Stability against breakup of charges (−1, −1, +3, −2) of masses (10, 1.5, 1, 1) in a plane

Four point charges move in a continuous plane, with H = Σ pᵢ²/2mᵢ + Σᵢ<ⱼ qᵢqⱼ/rᵢⱼ and ħ = 1. Particles 1 to 4 have charges −1, −1, +3, −2 and masses 10, 1.5, 1, 1. E is the bottom of the spectrum, at zero total momentum. Labels such as 13 name groups of particles. Is there a bound state, and by how much?

All bounds are rounded outwards (lower ones down, upper ones up). Percentages come from the printed numbers and, except the first trial function's, are rounded down.

By the HVZ theorem the continuum starts at the lowest breakup into two fragments. A trial energy proves binding only against lower bounds on those. A fragment with no attraction counts as 0, and a pair with attraction −g/r and ν = 1/mᵢ + 1/mⱼ has −2g²/ν. Triples are bounded below by a verified local energy (Barta) or by their pairs. Upper bounds come from Gaussians or from their own breakups. Rounded outwards:
13: g = 3, ν = 1.1, energy [−16.364, −16.363]
23: g = 3, ν = 5/3, energy −10.8
34: g = 6, ν = 2, energy −36
123: [−24.407, −24.334], at least 48% below its pair 13
134: [−42.318, −42.095], at least 16% below its pair 34
234: [−38.773, −38.596], at least 7.2% below its pair 34

The breakups are:
fragments | their charges | energy
134 + 2 | 0, −1 | [−42.318, −42.095]
234 + 1 | 0, −1 | [−38.773, −38.596]
12 + 34 | −2, +1 | −36
123 + 4 | +1, −2 | [−24.407, −24.334]
13 + 24 | +2, −3 | [−16.364, −16.363]
14 + 23 | −3, +2 | −10.8
124 + 3 | −4, +3 | 0
The lowest is 134 + 2.

A first trial function is exp(−Σ aᵢⱼrᵢⱼ²), with a₁₃ = 3.0, a₂₃ = 0.034, a₃₄ = 13 and the rest zero. Its kinetic energy is Σaν ≈ (3.0 × 1.1 + 0.034 × 5/3 + 13 × 2) ≈ 29.4. Each ⟨1/r⟩ is √(2π/Ω), where Ω is the pair's resistance in a network of conductances aᵢⱼ: Ω₁₂ = 29.75, Ω₁₃ = 0.3333, Ω₁₄ = 0.4103, Ω₂₃ = 29.41, Ω₂₄ = 29.49, Ω₃₄ = 0.07692. The potential energy is 0.4596 − 3 × 4.342 + 2 × 3.913 − 3 × 0.4622 + 2 × 0.4616 − 6 × 9.038 ≈ −59.4. The total, about −30.0, is 29% short of −42.318.

Sums of such Gaussians, with every aᵢⱼ locally optimized as a random search adds terms, under a growing cap on their widths, give in ball arithmetic the upper bounds U. Margins are relative, and rounded down.
Gaussians | U | margin below −42.318 | below −42.095 (no proof) | seconds
1 | −31.1 | −26.6% | −26.2% | 0.05
3 | −39.2 | −7.37% | −6.88% | 0.2
8 | −41.6 | −1.70% | −1.18% | 0.4
20 | −42.063 | −0.603% | −0.0761% | 1.1
60 | −42.184 | −0.317% | 0.211% | 2.6
200 | −42.211 | −0.253% | 0.275% | 10

The best U is 0.12 below the fragments' own upper bound, but two upper bounds prove nothing. Binding stays unproved until 134 + 2 can be shown to lie above −42.211. A separate splitting of H into triples gives E ≥ −44.10, so the binding energy is at most 2.01.

In the last trial state (⟨1/r⟩ is rounded so as to raise the energy, and ⟨r⟩ is uncertified):
pairs | qᵢqⱼ | ⟨1/r⟩ | ⟨r⟩ | ⟨r⟩ of the pair alone
12 | +1 | 1.7787 | 1.18 | –
13 | −3 | 9.2594 | 0.224 | 0.183
14 | +2 | 5.8752 | 0.275 | –
23 | −3 | 2.1533 | 1.18 | 0.278
24 | +2 | 1.7808 | 1.20 | –
34 | −6 | 11.212 | 0.182 | 0.167